Handy–Bessis bounds for a symmetric top in the potential 6 cos²θ, with M = 2 and K = 1

A symmetric top, whose axis is at an angle θ to a field, has H = J² + V with V = 6 cos²θ. Energies are in units of the rotational constant B, and leave out the constant (A − B)K². The angular momentum is M = 2 about the field and K = 1 about the axis, and J is not truncated. Bound the lowest level of this sector, E₀.

Bounds, including derived ones, are rounded outwards (lower ones down, upper ones up). Widths and widening factors come from the printed numbers.

Let z = cos θ, with a prime for d/dz. The lowest state has no node, so μₜ = ∫zᵗ Gψ dz, with G = (1 − z)^(1/2) (1 + z)^(3/2), are the moments of a positive measure. For a test function Gh, (H − E)Gh = GR with
  R = (z² − 1)h″ + (6z − 2)h′ + (6z² + 6 − E)h.
At E = E₀, ∫GRψ dz = 0. Taking h = zᵗ gives
  6μₜ₊₂ + [(t + 2)(t + 3) − E]μₜ − 2tμₜ₋₁ − t(t − 1)μₜ₋₂ = 0
With μ₀ = 1, in terms of E and μ₁,
  μ₂ = (−6 + E)/6
  μ₃ = (2 − 12μ₁ + Eμ₁)/6
  μ₄ = (132 − 26E + E² + 24μ₁)/36
  μ₅ = (−96 + 8E + 396μ₁ − 42Eμ₁ + E²μ₁)/36
  μ₆ = (−5880 + 1296E − 68E² + E³ − 1584μ₁ + 72Eμ₁)/216

Their Hankel matrix must be positive, also when weighted by 1 − z². For instance,
  μ₂ − μ₁² = (−6 + E − 6μ₁²)/6 ≥ 0
  μ₂μ₄ − μ₃² = (−816 + 288E − 32E² + E³ + 144μ₁ − 864μ₁² + 144Eμ₁² − 6E²μ₁²)/216 ≥ 0
Where that fails, some h has R > 0, which the integral above forbids at E₀. At E = 6.8,
  h = −z² − 4z + 10
  h′ = −2z − 4
  h″ = −2
  R = −6z⁴ − 24z³ + 46.8z² − 16.8z + 2
R is positive for −1 < z < 1, with minimum 0.30 at z ≈ 0.219. As h > 0 too, the local energy E + R/h exceeds E, and E₀ > 6.8 (Barta).
At E = 7.2,
  h = z⁴ + 1.2z³ − 7z² − 4.3z + 18.8
  h′ = 4z³ + 3.6z² − 14z − 4.3
  h″ = 12z² + 7.2z − 14
  R = 6z⁶ + 7.2z⁵ − 7.2z⁴ − 6.44z³ + 4z² + 0.16z + 0.04
R is positive for −1 < z < 1, with minimum 0.038 at z ≈ −0.0191. Also h > 0, so E₀ > 7.2.
At E = 7.6,
  h = z² + 0.5z − 3
  h′ = 2z + 0.5
  h″ = 2
  R = 6z⁴ + 3z³ − 5.6z² − 1.8z + 1.8
R is positive for −1 < z < 1, with minimum 0.13 at z ≈ 0.604. Here h < 0, so the local energy E + R/h is below E, and E₀ < 7.6.
At E = 7.235,
  h = −z⁴ − 3z³ + 13z² + 7.5z − 33.6
  h′ = −4z³ − 9z² + 26z + 7.5
  h″ = −12z² − 18z + 26
  R = −6z⁶ − 18z⁵ + 43.235z⁴ − 15.295z³ − 5.655z² + 1.7375z + 0.496
R is positive for −1 < z < 1, with minimum 0.077 at z ≈ 0.530. Here h < 0, so the local energy E + R/h is below E, and E₀ < 7.235.
The table has the best bounds found as more moments are used, each with an exactly checked h. Diagonalization guides the search for E. The interval's width is relative to the first excitation energy in this sector, E₁ − E₀ ≈ 6.81.

moments up to | matrix size | E₀ | width | seconds
z² | 2 | [5.9, 12.1] | 0.91 | 0.02
z⁴ | 3 | [6.91, 7.47] | 0.082 | 0.03
z⁶ | 4 | [7.204, 7.230] | 0.0038 | 0.03
z⁸ | 5 | [7.21599, 7.21659] | 8.8×10⁻⁵ | 0.04
z¹⁰ | 6 | [7.2162735, 7.2162822] | 1.3×10⁻⁶ | 0.04
z¹² | 7 | [7.21627802, 7.21627812] | 1.5×10⁻⁸ | 0.06

With moments up to z⁴: leaving out the matrix weighted by 1 − z² widens the interval to [6.5, 7.47], by a factor of 1.7.

Perturbation theory about the free top multiplies its lowest state by 1 + h₁ + h₂ + …, with
  h₁ = (−2z − 3z²)/7
  h₂ = (136z + 120z² + 196z³ + 147z⁴)/2058
Its partial sums, of the terms as rounded, compare with the best bounds on E₀ as follows.

order | energy term | sum | (sum − nearer bound)/(E₁ − E₀)
0 and 1 | 52/7 ≈ 7.4285714 | 7.4285714 | 0.031
2 | −256/1029 ≈ −0.2487852 | 7.1797862 | −0.0054
3 | ≈ 0.0375409 | 7.2173271 | 1.5×10⁻⁴
4 | ≈ 0.0006441 | 7.2179712 | 2.5×10⁻⁴
5 | ≈ −0.0021484 | 7.2158228 | −6.7×10⁻⁵
6 | ≈ 0.0004270 | 7.2162498 | −4.1×10⁻⁶

Let E* be the lowest level for M = 3. With test functions (1 − z) (1 + z)² h,
  R = (z² − 1)h″ + (8z − 2)h′ + (6z² + 12 − E)h
  6μₜ₊₂ + [(t + 3)(t + 4) − E]μₜ − 2tμₜ₋₁ − t(t − 1)μₜ₋₂ = 0
  μ₂ = (−12 + E)/6
  μ₃ = (2 − 20μ₁ + Eμ₁)/6
  μ₄ = (372 − 42E + E² + 24μ₁)/36
At E = 12.6,
  h = −z² − z + 6
  h′ = −2z − 1
  h″ = −2
  R = −6z⁴ − 6z³ + 18.6z² − 3.4z + 0.4
R is positive for −1 < z < 1, with minimum 0.24 at z ≈ 0.0965. Also h > 0, so E* > 12.6.
At E = 13.06,
  h = z² + 0.4z − 3.2
  h′ = 2z + 0.4
  h″ = 2
  R = 6z⁴ + 2.4z³ − 2.26z² − 1.224z + 0.592
R is positive for −1 < z < 1, with minimum 0.044 at z ≈ 0.425. Here h < 0, so the local energy E + R/h is below E, and E* < 13.06.
Moments up to z¹² put E* in [12.90495360, 12.90495363], and E* − E₀ in [5.68867548, 5.68867561].